Anticommutation bounds for the Ising–Dzyaloshinskii–Moriya model on a pair of edge-sharing tetrahedra

With Pauli matrices X, Y, Z on 6 sites, H is the sum of
−2ZᵢZⱼ + XᵢYⱼ − YᵢXⱼ on i–j = 1–2, 1–3, 1–4, 1–5, 1–6, 2–3, 2–4, 2–5, 2–6, 3–4, 5–6
Bound its lowest eigenvalue E₀.

Bounds, including those on the stars' eigenvalues, are rounded outwards (lower ones down, upper ones up). Percentages come from the printed bounds.

The 33 terms alone give E₀ ≥ −11×2 − 22×1 = −44. If strings P anticommute in pairs, (Σ cP)² = Σ c². Split H into such groups, and add up their minima:
  −2Z₁Z₂ + X₁Y₃ − Y₂X₃ ≥ −√6
  X₁Y₂ − 2Z₂Z₄ + X₂Y₆ ≥ −√6
  −Y₁X₂ − 2Z₁Z₅ − Y₂X₅ ≥ −√6
  −2Z₁Z₃ + X₁Y₄ − Y₁X₆ ≥ −√6
  −Y₁X₃ + X₂Y₃ − 2Z₃Z₄ ≥ −√6
  −2Z₁Z₄ + X₂Y₄ − Y₃X₄ ≥ −√6
  −Y₁X₄ + X₁Y₅ − 2Z₁Z₆ ≥ −√6
  −Y₁X₅ − 2Z₂Z₅ − Y₅X₆ ≥ −√6
  X₁Y₆ − Y₂X₆ − 2Z₅Z₆ ≥ −√6
  −2Z₂Z₃ − Y₂X₄ + X₃Y₄ ≥ −√6
  X₂Y₅ − 2Z₂Z₆ + X₅Y₆ ≥ −√6
So E₀ ≥ −11×√6 ≥ −26.945.

Or split H into stars, each with half of each of one site's bonds. Their lowest eigenvalues are at least −5.001 for {1,2} and −3.001 for {3,4,5,6}, so E₀ ≥ −22.006.

From above, take a stabilizer state with Z₁Z₂ = Z₁Z₃ = Z₁Z₄ = Z₁Z₅ = Z₁Z₆ = +1. Then Z₂Z₃ = Z₁Z₂·Z₁Z₃ = +1, Z₂Z₄ = Z₁Z₂·Z₁Z₄ = +1, Z₂Z₅ = Z₁Z₂·Z₁Z₅ = +1, Z₂Z₆ = Z₁Z₂·Z₁Z₆ = +1, Z₃Z₄ = Z₁Z₃·Z₁Z₄ = +1 and Z₅Z₆ = Z₁Z₅·Z₁Z₆ = +1. The other 22 terms average 0, as each anticommutes with one of these (X₁Y₂ with Z₁Z₃, Y₁X₂ with Z₁Z₃, X₁Y₃ with Z₁Z₂, Y₁X₃ with Z₁Z₂, X₁Y₄ with Z₁Z₂, Y₁X₄ with Z₁Z₂, X₁Y₅ with Z₁Z₂, Y₁X₅ with Z₁Z₂, …). So E₀ ≤ −11×2 = −22.

Diagonalization certifies −22.00001 ≤ E₀ ≤ −21.99999. Relative to that upper bound, the groups are 22% off, the stars 0.027% and the stabilizer state <0.001%. A moment bound minimizes ⟨H⟩ requiring only ⟨O†O⟩ ≥ 0, for O in the span of 1 and:
  the 18 single Paulis (43 moments after symmetry): E₀ ≥ −40.113, 82% off
  the 33 terms, knowing only which anticommute (Lovász): E₀ ≥ −25.841, 17% off
  the terms, with their true products (133 moments): E₀ ≥ −22.00001, <0.001% off
  + all strings on a site or bond (370 moments, 0.1 s): E₀ ≥ −22.00001, <0.001% off
  + products of touching terms (490 moments, 1 s): E₀ ≥ −22.00001, <0.001% off
  + products of any two terms (573 moments, 13 s): E₀ ≥ −22.00001, <0.001% off

Uncertified means of each type of term:
term | Lovász | last relaxation | a ground state
ZZ | 0.852 | 1.000 | 1.000
XY | −0.323 | 0.000 | 0.000
YX | 0.323 | 0.000 | 0.000